A one-dimensional cluster ABCD with contact forces

The real line holds one particle A of mass 4, one particle B of mass 1, one particle C of mass 1 and one particle D of mass 5. H = Σpᵢ²/2mᵢ + Σgᵢⱼδ(xᵢ − xⱼ) over six pairs (ħ = 1), where g(AB) = 1, g(AC) = −2, g(AD) = 0, g(BC) = −1, g(BD) = −2 and g(CD) = −1. Is ABCD stable, and where is the bottom E of its spectrum?

Decimal bounds, including those on the margin of stability, are rounded outwards (lower ones down, upper ones up). Percentages come from the printed bounds.

A pair of reduced mass μ has the cusp exp(−κ|x|), with κ = −μg: κ(AB) = −1 × 4/5 = −4/5, κ(AC) = 2 × 4/5 = 8/5, κ(AD) = 0 × 20/9 = 0, κ(BC) = 1 × 1/2 = 1/2, κ(BD) = 2 × 5/6 = 5/3 and κ(CD) = 1 × 5/6 = 5/6. So AC is bound at −½ × 8/5 × 2 = −8/5, BC is bound at −½ × 1/2 × 1 = −1/4, BD is bound at −½ × 5/3 × 2 = −5/3 and CD is bound at −½ × 5/6 × 1 = −5/12.

Hall–Post: the internal kinetic energy is the sum of the pairs' relative ones with weights (mᵢ + mⱼ)/11, and each weight divides that pair's energy. Dropping the AB repulsion leaves E ≥ −(8/5)/(5/11) − (1/4)/(2/11) − (5/3)/(6/11) − (5/12)/(6/11) = −7843/900 ≥ −8.7145.

Barta: E is at least the least Hψ/ψ of any positive ψ. The product ψ of the six cusps cancels every δ, and decays in each gap at the rate a = Σκ of the pairs spanning it. With vᵢ = −∂ᵢ ln ψ/mᵢ, the twelve orderings up to reflection have
ordering | a | v | Hψ/ψ = −Σ½mv² | probability, rounded to sum to 1
ABCD | 4/5, 113/30, 5/2 | −1/5, −89/30, 19/15, 1/2 | −5317/900 | 0.0309
ABDC | 4/5, 113/30, 44/15 | −1/5, −89/30, 1/6, 44/15 | −7967/900 | 0.0263
ACBD | 4/5, 8/15, 5/2 | −1/5, 4/15, −59/30, 1/2 | −2407/900 | 0.2179
ACDB | 4/5, 8/15, 41/30 | −1/5, 4/15, −1/6, 41/30 | −1007/900 | 0.3987
ADBC | 4/5, 33/10, 44/15 | −1/5, −1/2, 11/30, 44/15 | −4567/900 | 0.0300
ADCB | 4/5, 33/10, 41/30 | −1/5, −1/2, 29/15, 41/30 | −3157/900 | 0.0644
BACD | 41/30, 113/30, 5/2 | −41/30, −3/5, 19/15, 1/2 | −2773/900 | 0.0181
BADC | 41/30, 113/30, 44/15 | −41/30, −3/5, 1/6, 44/15 | −5423/900 | 0.0154
BCAD | 41/30, 33/10, 5/2 | −41/30, −29/15, 1/5, 1/2 | −3157/900 | 0.0206
BDAC | 41/30, 8/15, 44/15 | −41/30, 1/6, −3/5, 44/15 | −5423/900 | 0.1087
CABD | 44/15, 8/15, 5/2 | −44/15, 3/5, −59/30, 1/2 | −6823/900 | 0.0594
CBAD | 44/15, 33/10, 5/2 | −44/15, −11/30, 1/5, 1/2 | −4567/900 | 0.0096
The least value, in ABDC, proves E ≥ −7967/900 ≥ −8.8523. The probabilities go as 1/Πa, and averaging with their unrounded values gives E ≤ −3.1974.

The v need not be a gradient. Squaring ∂ᵢ + mᵢvᵢ proves E ≥ −max Σ½mv² whenever the separation speeds of two neighbours, before and after their exchange, add up to at least −2g: −2 for AB, 4 for AC, 0 for AD, 2 for BC, 4 for BD and 2 for CD. The optimum rounds to this, with v reversed and negated in mirror images.
ordering | v | Σ½mv²
ABCD | −0.02, −2.77, 0.35, 0.51 | 4.54875
ABDC | −0.01, −2.31, 0.09, 1.93 | 4.55095
ACBD | −1.05, 0.43, −0.69, 0.9 | 4.5605
ACDB | −0.82, 0.36, 0.09, 2.5 | 4.55485
ADBC | −0.04, −0.65, 0.95, 2.47 | 4.56115
ADCB | −0.06, −0.68, 1.59, 2.07 | 4.5697
BACD | −1.56, −0.81, 1.11, 0.74 | 4.51405
BADC | −0.93, −0.63, 0.18, 2.55 | 4.5585
BCAD | −1.65, −2.02, 0.06, 0.68 | 4.56465
BDAC | −1.53, 0.28, −0.53, 2.29 | 4.5503
CABD | −2.03, 0.49, −1.81, 0.38 | 4.5397
CBAD | −2.68, −0.31, −0.01, 0.6 | 4.53945
In BDAC, for instance, BD has 1.81 + 2.19 = 4 with DBAC, DA has −0.81 + 0.81 = 0 with BADC and AC has 2.82 + 1.18 = 4 with BDCA. Hence E ≥ −4.5697.

For an upper bound, let the rate in a gap depend freely on the two groups that it separates: a = 1.9 for A–BCD, 1.8 for B–ACD, 2.5 for C–ABD, 3 for D–ABC, 4.1 for AB–CD, 1.5 for AC–BD and 3.6 for AD–BC.
ordering | probability | v | Σ½mv² | contacts Σga
ABCD | 0.0441 | −0.475, −2.2, 1.1, 0.6 | 4.376 | 1.9 − 4.1 − 3 = −5.2
ABDC | 0.0529 | −0.475, −2.2, 0.32, 2.5 | 6.252 | 1.9 − 8.2 − 2.5 = −8.8
ACBD | 0.1205 | −0.475, 0.4, −1.5, 0.6 | 2.556 | −3.8 − 1.5 − 6 = −11.3
ACDB | 0.2008 | −0.475, 0.4, −0.06, 1.8 | 2.160 | −3.8 − 1.5 − 3.6 = −8.9
ADBC | 0.0603 | −0.475, −0.34, 1.1, 2.5 | 4.470 | −7.2 − 2.5 = −9.7
ADCB | 0.0837 | −0.475, −0.34, 1.8, 1.8 | 3.980 | −3.6 − 1.8 = −5.4
BACD | 0.0465 | −1.8, −0.575, 1.1, 0.6 | 3.786 | 1.8 − 8.2 − 3 = −9.4
BADC | 0.0558 | −1.8, −0.575, 0.32, 2.5 | 5.662 | 1.8 − 2.5 = −0.7
BCAD | 0.0530 | −1.8, −1.8, 0.15, 0.6 | 4.185 | −1.8 − 7.2 = −9
BDAC | 0.1526 | −1.8, 0.06, −0.25, 2.5 | 4.879 | −3.6 − 5 = −8.6
CABD | 0.0916 | −2.5, 0.25, −1.5, 0.6 | 5.275 | −5 + 1.5 − 6 = −9.5
CBAD | 0.0382 | −2.5, −1.1, 0.15, 0.6 | 4.675 | −2.5 + 3.6 = 1.1
The unrounded entries give E ≤ −3.9860, and sums of 3, 8 and 24 such functions give −4.0489, −4.0861 and −4.1073 (1.2 s).

Against E ≤ −4.1073, relative gaps are 112% for Hall–Post, 116% for Barta and 11% for the unrounded v, whose bound is −4.5529 (30 ms). Dropping the AB repulsion lowers that to −5.054. Uncertified, the optimum's multipliers (and the trial state) give probability 0.133 (0.172) to ACDB, 0.191 (0.158) to BDAC and 0.074 (0.105) to ACBD, the trial state's three likeliest orderings, while ⟨δ⟩ is 0.06 (0.58) for AB, 1.55 (1.62) for AC, 0.14 (0.91) for AD, 1.03 (0.91) for BC, 1.86 (1.71) for BD and 1.32 (1.22) for CD.

The same bound on the fragments gives thresholds of −49/15 for AC + BD, at least −2.8673 for A + BCD, at least −2.4157 for B + ACD, at least −1.7608 for D + ABC, at least −1.6667 for C + ABD, −5/12 for AB + CD and −1/4 for AD + BC. So ABCD is stable, by at least 0.8406 and at most 1.2863, against AC + BD.